How much frustration a ferromagnet on the J₁–J₂–J₃ simple cubic lattice survives, J = (J₁, −0.5, −1)

Spins 1/2 sit on the infinite J₁–J₂–J₃ simple cubic lattice. Its 3D cell has one site (A), and A(1,0,0) is A shifted by (1,0,0) cells. Each cell's 13 bonds form three symmetry classes:
class 1, J₁ > 0: A–A(1,0,0), A–A(0,1,0), A–A(0,0,1) (first neighbours, making a connected net)
class 2, J₂ = −0.5: A–A(1,1,0), A–A(1,−1,0), A–A(1,0,1), A–A(1,0,−1), A–A(0,1,1), A–A(0,1,−1) (second neighbours, making separate nets)
class 3, J₃ = −1: A–A(1,1,1), A–A(1,1,−1), A–A(1,−1,1), A–A(1,−1,−1) (third neighbours, making separate nets)
H = Σ J Sᵢ·Sⱼ counts each bond once, with ħ = 1. Bound J₁*, the largest J₁ at which the fully polarized state is a ground state.

Bounds are rounded outwards (lower ones down, upper ones up). Gaps and percentages come from the printed bounds.

Let p₁, p₂, p₃ average the singlet projector Π = 1/4 − S·S by class. A cell's energy exceeds the polarized state's by −3J₁p₁ + 3p₂ + 4p₃. Three spins obey aΠ₁₂ + bΠ₂₃ ≥ Π₁₃/(1/a + 1/b) for a, b > 0, like conductances in series. The path A–A(1,1,1)–A(1,0,0) spans a class-1 bond. Sharing each ferromagnetic coupling among that path's symmetry copies gives 1 to its one class-2 bond and 4/3 to its one class-3 bond. So J₁* ≥ 1/(1 + 3/4) = 4/7.

To test a magnon, tilt the spins by small angles proportional to u = 1 on A, changing sign with each step along the second or third axis. A bond's Π is then proportional to (Δu)², and by class Σ(Δu)² is 2 × 2² = 8, 4 × 2² = 16 and 0. So J₁* ≤ (0.5 × 16)/8 = 1.

Each of these optimized states lies below the polarized one for J₁ over its entry, by interval arithmetic.
state | J₁* ≤
two unentangled spins, repeated by (1,0,0) (0,1,1) (0,1,−1), with p₁ = 0.33 | 1.001
one 16-site cluster, repeated by (2,−2,0) (1,1,2) (1,1,−2), with p₁ = 0.37 | 0.949
one 16-site cluster joined by four 4-site gates, repeated by (2,−2,0) (1,1,2) (1,1,−2), with p₁ = 0.39 | 0.926
A search for compact bound states of two, three or four magnons found none that beats one magnon.

Spread the coefficients of −3J₁p₁ + 3p₂ + 4p₃ over a cluster to make an operator W, perhaps with added terms whose weights cancel over equivalent places. If W ≥ 0, then summing its symmetry copies shows that no state lies below the polarized one, so J₁* ≥ J₁. Here are six of 50 clusters tried with tuned weights, each the best trade-off of bound and simplicity in its size range, except III, picked as a weaker contrast:
I, a 5-site simplex: A, A(1,0,0), A(0,0,−1), A(1,1,0), A(0,1,−1)
II, a class-2 bond with six of its 40 neighbours: A, A(1,1,0), A(1,0,0), A(0,1,0), A(0,0,1), A(0,0,−1), A(1,1,1), A(1,1,−1)
III, an 8-site simplex: A, A(1,0,0), A(0,−1,0), A(0,0,−1), A(1,−1,0), A(1,0,−1), A(0,−1,−1), A(1,−1,−1)
IV, an 8-site simplex with three of its 56 neighbours: A, A(1,0,0), A(0,−1,0), A(0,0,−1), A(1,−1,0), A(1,0,−1), A(0,−1,−1), A(1,−1,−1), A(−1,−1,−1), A(0,−2,−1), A(0,−1,−2)
V, a triangle with ten of its 42 neighbours: A, A(1,0,0), A(0,0,−1), A(0,1,0), A(0,−1,0), A(−1,0,0), A(0,0,1), A(1,1,−1), A(1,−1,−1), A(1,1,0), A(1,−1,0), A(0,1,−1), A(0,−1,−1)
VI, a triangle with twelve of its 42 neighbours: A, A(1,0,0), A(0,0,−1), A(1,0,−1), A(−1,0,1), A(0,1,0), A(0,−1,0), A(1,1,−1), A(1,−1,−1), A(1,1,0), A(1,−1,0), A(0,1,−1), A(0,−1,−1), A(2,0,−1), A(1,0,−2)
The table has the best J₁ at which a search by Newton's method certified each, to 0.001, with the number of free weights in brackets.
cluster | sites | equal weights | tuned weights | added pair terms | added four-site terms | gap relative to 0.926 | seconds
I | 5 | 0.655 | 0.662 (3) | none free | 0.666 (4) | 28% | 0.2
II | 8 | 0.546 | 0.741 (4) | none free | 0.761 (9) | 18% | 2
III | 8 | 0.707 | none free | none free | none free | 24% | 0.4
IV | 11 | 0.426 | 0.774 (10) | none free | 0.796 (85) | 14% | 19
V | 13 | 0.623 | 0.791 (15) | 0.794 (22) | not run | 14% | 13
VI | 15 | 0.633 | 0.806 (22) | 0.815 (32) | not run | 12% | 59

At J₁ = 0.77, number the sites of IV from 1 to 11 and share out these weights evenly:
Π, class 1, total −2.31: −0.58 over 1–2, 2–5, 2–6; −0.39 over 1–3, 1–4, 3–5, 4–6, 5–8, 6–8; −0.84 over 3–7, 4–7, 7–8; −0.5 over 7–9, 7–10, 7–11
Π, class 2, total 3: 0.18 over 1–5, 1–6, 5–6; 1.37 over 1–7, 5–7, 6–7; 1.09 over 2–3, 2–4, 2–8; 0.07 over 3–4, 3–8, 4–8; 0.46 over 3–9, 3–10, 4–9, 4–11, 8–10, 8–11; −0.17 over 9–10, 9–11, 10–11
Π, class 3, total 4: 1.29 over 1–8, 3–6, 4–5; 0.88 over 1–9, 5–10, 6–11; 1.83 over 2–7
Interval Cholesky factorization proves W ≥ 0.0061 outside the polarized multiplet, where it vanishes, so J₁* ≥ 0.77. The table's 0.774 comes from a separate certificate at that J₁, with the weights tuned to seven decimals.

The best lower bound is the table's entry for VI with added pair terms, whose certificate isn't printed. So 0.815 ≤ J₁* ≤ 0.926. Cluster VI closes 69% of the distance from 4/7 to 0.926. The softest single magnon found would put the threshold at 1.000, which the state of one 16-site cluster joined by four 4-site gates proves too high by at least 0.074.